Exactly solvable pieces for the SU(3) Heisenberg model on the deltoidal trihexagonal lattice with the diagonals of its squares, J = (1, 1, 1, 1)

SU(3) spins, each with three colours, sit on the infinite deltoidal trihexagonal lattice with the diagonals of its squares. Its 2D cell has six sites (A, B1 to B3, C1, C2), and B1(−1,1) is B1 shifted by (−1,1) cells. Each cell's 24 bonds form four symmetry classes:
class 1, J₁ = 1: A–B1, A–B1(−1,1), A–B2, A–B2(−1,0), A–B3, A–B3(0,1) (making a connected net)
class 2, J₂ = 1: B1–C1, B1–C2, B2–C1, B2–C2(0,1), B3–C1(−1,0), B3–C2 (making a connected net)
class 3, J₃ = 1: B1–B2, B1–B2(0,−1), B1–B3, B1–B3(1,0), B2–B3(1,0), B2–B3(0,1) (diagonals, making a connected net)
class 4, J₄ = 1: A–C1, A–C1(−1,0), A–C1(−1,1), A–C2, A–C2(0,1), A–C2(−1,1) (diagonals, making a connected net)
H = Σ J Pᵢⱼ counts each bond once, and Pᵢⱼ swaps two sites' colours. Bound the ground-state energy per site, e.

Decimal bounds are rounded outwards (lower ones down, upper ones up). Gaps and percentages come from the printed numbers.

Let pₖ be the mean of ⟨P⟩ over class k. The classes have 1, 1, 1 and 1 bonds per site, so e = p₁ + p₂ + p₃ + p₄. An operator inequality on a small piece, averaged over its symmetry copies, constrains p₁, p₂, p₃ and p₄ in any state. Minimizing e under such constraints gives a lower bound. A piece's sites are numbered as listed. The sum C of all swaps within a set equals Σ (column − row) over the boxes of its Young diagram, which has at most three rows, and subsets' diagrams combine by the Littlewood–Richardson rule. Diagrams are given by row lengths, in the order of the C terms.

Single bonds allow −1 ≤ p₁, p₂, p₃, p₄ ≤ 1, so e ≥ −4, with the optimum p = (−1, −1, −1, −1).

Stars.
(a) On the six-arm star {C1, A, B1, B2, A(1,0), B3(1,0), A(1,−1)}, P₁₂+P₁₃+P₁₄+P₁₅+P₁₆+P₁₇ = C(1…7) − C(2…7) has minimum −2, at [3,3,1] [3,3] (C = 1, 3), [4,2,1] [4,2] (C = 3, 5) and [5,1,1] [5,1] (C = 7, 9), and next −1. Its bonds 1–3, 1–4, 1–6 (class 2) and 1–2, 1–5, 1–7 (class 4) give 3p₂ + 3p₄ ≥ −2, which the last optimum's −6 violates.
(b) On the eight-arm star {B1, A, B2, B3, C1, C2, B2(0,−1), B3(1,0), A(1,−1)}, P₁₂+P₁₃+P₁₄+P₁₅+P₁₆+P₁₇+P₁₈+P₁₉ = C(1…9) − C(2…9) has minimum −2, at [4,4,1] [4,4] (C = 6, 8), [5,3,1] [5,3] (C = 8, 10), [6,2,1] [6,2] (C = 12, 14) and others, and next −1. Its bonds 1–2, 1–9 (class 1), 1–5, 1–6 (class 2) and 1–3, 1–4, 1–7, 1–8 (class 3) give 2p₁ + 2p₂ + 4p₃ ≥ −2, which the last optimum's −8 violates.
(c) On the twelve-arm star {A, B1, B2, B3, C1, C2, B2(−1,0), B3(0,1), C1(−1,0), C2(0,1), B1(−1,1), C1(−1,1), C2(−1,1)}, P₁₂+P₁₃+P₁₄+P₁₅+P₁₆+P₁₇+P₁₈+P₁₉+P₁,₁₀+P₁,₁₁+P₁,₁₂+P₁,₁₃ = C(1…13) − C(2…13) has minimum −2, at [6,6,1] [6,6] (C = 22, 24), [7,5,1] [7,5] (C = 24, 26), [8,4,1] [8,4] (C = 28, 30) and others, and next −1. Its six class-1 and six class-4 bonds give 6p₁ + 6p₄ ≥ −2, which the last optimum's −12 violates.
By (a), (b) and (c), e = (1/6)(3p₂ + 3p₄) + (1/4)(2p₁ + 2p₂ + 4p₃) + (1/12)(6p₁ + 6p₄) ≥ −1/3 − 1/2 − 1/6 = −1, now at p = (0, −1/3, −1/3, −1/3).

Simplices gain nothing, as p = (0, −1/3, −1/3, −1/3) still satisfies all 6 inequalities kept for these pieces, which aren't listed here.

Complete multipartite pieces gain nothing, as p = (0, −1/3, −1/3, −1/3) still satisfies all 17 inequalities kept for these pieces, which aren't listed here.

Pieces with weighted inner bonds.
(d) On the 6-site piece {B1, C1, A, B2, B3(1,0), A(1,−1)}, 4P₁₂ + 2(P₁₃+P₁₄+P₁₅+P₁₆+P₂₃+P₂₄+P₂₅+P₂₆) + P₃₄+P₅₆ = 2C(1…6) − 2C(3…6) + C(5,6) + C(3,4) + 2C(1,2) has minimum −6, at [2³] [2,1,1] [1,1] [1,1] [1,1] (C = −3, −2, −1, −1, −1), [3,2,1] [3,1] [2] [1,1] [1,1] (C = 0, 2, 1, −1, −1), [4,1,1] [4] [2] [2] [1,1] (C = 3, 6, 1, 1, −1) and others, and next −4. Its four class-1, three class-2, two class-3 and two class-4 bonds, counted with their weights, give 6p₁ + 8p₂ + 4p₃ + 4p₄ ≥ −6, which the last optimum's −16/3 satisfies.
(e) On the 7-site piece {C1, A, A(1,0), A(1,−1), B1, B2, B3(1,0)}, 3(P₁₂+P₁₃+P₁₄+P₁₅+P₁₆+P₁₇) + P₅₆+P₅₇+P₆₇ = 3C(1…7) − 3C(2…7) + C(5…7) has minimum −6, at [3,2,2] [3,2,1] [1³] (C = −1, 0, −3), [3,3,1] [3,3] [2,1] (C = 1, 3, 0), [4,2,1] [4,2] [2,1] (C = 3, 5, 0) and others, and next −3. Its bonds 1–5, 1–6, 1–7 (class 2), 5–6, 5–7, 6–7 (class 3) and 1–2, 1–3, 1–4 (class 4), counted with their weights, give 9p₂ + 3p₃ + 9p₄ ≥ −6, which the last optimum's −7 violates.
(f) On the 7-site piece {B1, B2, C1, B3(1,0), B3, C2, B2(0,−1)}, 3(P₁₂+P₁₃+P₁₄+P₁₅+P₁₆+P₁₇) + P₂₃+P₂₄+P₃₄+P₅₆+P₅₇+P₆₇ = 3C(1…7) − 3C(2…7) + C(5…7) + C(2…4) has minimum −6, at [3,2,2] [3,2,1] [2,1] [1³] (C = −1, 0, 0, −3), [3,3,1] [3,3] [2,1] [2,1] (C = 1, 3, 0, 0) and [4,2,1] [4,2] [2,1] [2,1] (C = 3, 5, 0, 0), up to swapping like groups of sites, and next −3. Its six class-2 and six class-3 bonds, counted with their weights, give 10p₂ + 14p₃ ≥ −6, which the last optimum's −8 violates.
By (c), (d), (e) and (f), e = (13/105)(6p₁ + 6p₄) + (3/70)(6p₁ + 8p₂ + 4p₃ + 4p₄) + (1/105)(9p₂ + 3p₃ + 9p₄) + (2/35)(10p₂ + 14p₃) ≥ −26/105 − 9/35 − 2/35 − 12/35 = −19/21, now at p = (−4/21, −1/2, −1/14, −1/7).

Trial states give upper bounds.
A group of n sites, antisymmetrized in n colours, has P = −1 inside. Between groups of n and m sites with s colours in common, ⟨P⟩ = s/(nm).
Colour {A, B1(−1,1)} with 1,2, {B2, C1} with 1,3 and {B3, C2} with 2,3, and repeat in every cell. Then p₁ = (−1 + 4 × 1/4 + 1/2)/6 = 1/12, p₂ = (2 × (−1) + 4 × 1/4)/6 = −1/6, p₃ = 1/4 and p₄ = 1/4, so e ≤ 5/12 < 0.4167.
Colour {A, B3, C1(−1,0)} with 1,2,3 and {B1, C2, B2(0,−1)} with 1,2,3, and repeat in every cell. Then p₁ = (−1 + 5 × 1/3)/6 = 1/9, p₂ = (3 × (−1) + 3 × 1/3)/6 = −1/3, p₃ = (−1 + 5 × 1/3)/6 = 1/9 and p₄ = (−1 + 5 × 1/3)/6 = 1/9, so e ≤ 0.
Random colours have e = 4/3, and the second state gains 4/3 on that.

Each row keeps the pieces above it, except in the last column. Gaps run from the exact fractions above to the 0 of the second state, relative to that gain.
pieces added | inequalities kept for these pieces (the strongest for each left side) | e ≥ | gap | e ≥ from these and single bonds
single bonds | 8 | −4.0000 | 300% | −4.0000
stars | 29 | −1.0000 | 75% | −1.0000
simplices | 6 | −1.0000 | 75% | −2.0000
complete multipartite pieces | 17 | −1.0000 | 75% | −1.4000
pieces with weighted inner bonds | 291 | −0.9048 | 68% | −1.3266
The last column also rests on:
  2p₁ + 2p₂ + p₃ + p₄ ≥ −2, from equal weights on the tetrahedron {A, B1, B2, C1}
  4p₄ ≥ −2, from equal weights on the square {A, A(1,0), C1, C2(0,1)} (opposite corners first)
  2p₁ + 3p₂ + 3p₃ + p₄ ≥ −3, from equal weights on the triangular bipyramid {B1, B2, C1, A, B3(1,0)}
  3p₁ + 2p₂ + 2p₃ + 2p₄ ≥ −3, from equal weights on the complete multipartite graph of 1 + 1 + 4 sites {A, B1, B2, B3, C1, C2}
  3p₁ + 4p₃ + p₄ ≥ −4, from weights 2 (3–4, 3–5) and 1 (1–2, 1–3, 1–4, 1–5) on the 5-site piece {A, C1, B1, B2, B3}
  2p₁ − 2p₂ + 4p₄ ≥ −4, from weights 1 (1–3, 1–4, 1–5, 2–3, 2–4, 2–5) and −1 (3–4, 3–5) on the square pyramid {A, A(1,0), B2, C1, C2(0,1)}
  6p₁ + 4p₂ + 2p₃ + 6p₄ ≥ −6, from weights 3 (1–2, 1–3, 1–4, 1–5) and 2 (3–4, 3–5, 4–5) on the 5-site piece {A, C1(−1,0), B1, B2, C1}
  for simplices, e = (1/2)p₃ + (1/2)p₄ + (1/2)(2p₁ + 2p₂ + p₃ + p₄) ≥ −1/2 − 1/2 − 1 = −2
  for complete multipartite pieces, e = (1/10)(4p₄) + (1/5)(2p₁ + 3p₂ + 3p₃ + p₄) + (1/5)(3p₁ + 2p₂ + 2p₃ + 2p₄) ≥ −1/5 − 3/5 − 3/5 = −7/5
  for pieces with weighted inner bonds, e = (1/49)(3p₁ + 4p₃ + p₄) + (1/49)(2p₁ − 2p₂ + 4p₄) + (22/147)(6p₁ + 4p₂ + 2p₃ + 6p₄) + (13/294)(10p₂ + 14p₃) ≥ −4/49 − 4/49 − 44/49 − 13/49 = −65/49
Of the inequalities kept in all rows together, 330 aren't printed above, as no bound in the table needs them.

So −0.9048 ≤ e ≤ 0.0000. The second state leaves slack 10/3 in (c), 44/9 in (d), 13/3 in (e) and 38/9 in (f). Multiplied by 13/105, 3/70, 1/105 and 2/35, that is 46%, 23%, 5% and 27% of the gap of 19/21 (101% in all, owing to rounding).

With unweighted pieces alone, the bound depends on the number of colours as follows:
colours | inequalities that decide | e ≥
2 | 6p₄ ≥ −1 (six-arm star); 6p₁ + 6p₄ ≥ −1 (twelve-arm star); 2p₁ + 3p₂ + 3p₃ + p₄ ≥ 1 (triangular bipyramid) | 2/9
3 | 3p₂ + 3p₄ ≥ −2 (six-arm star); 2p₁ + 2p₂ + 4p₃ ≥ −2 (eight-arm star); 6p₁ + 6p₄ ≥ −2 (twelve-arm star) | −1
4 | 3p₂ + 3p₄ ≥ −3 (six-arm star); 2p₁ + 2p₂ + 4p₃ ≥ −3 (eight-arm star); 6p₁ + 6p₄ ≥ −3 (twelve-arm star) | −3/2
5 | 3p₂ + 3p₄ ≥ −4 (six-arm star); 2p₁ + 2p₂ + 4p₃ ≥ −4 (eight-arm star); 6p₁ + 6p₄ ≥ −4 (twelve-arm star) | −2
6 | 3p₂ + 3p₄ ≥ −5 (six-arm star); 2p₁ + 2p₂ + 4p₃ ≥ −5 (eight-arm star); 6p₁ + 6p₄ ≥ −5 (twelve-arm star) | −5/2
8 | p₂ ≥ −1 (bond); p₃ ≥ −1 (bond); 6p₁ + 6p₄ ≥ −7 (twelve-arm star) | −19/6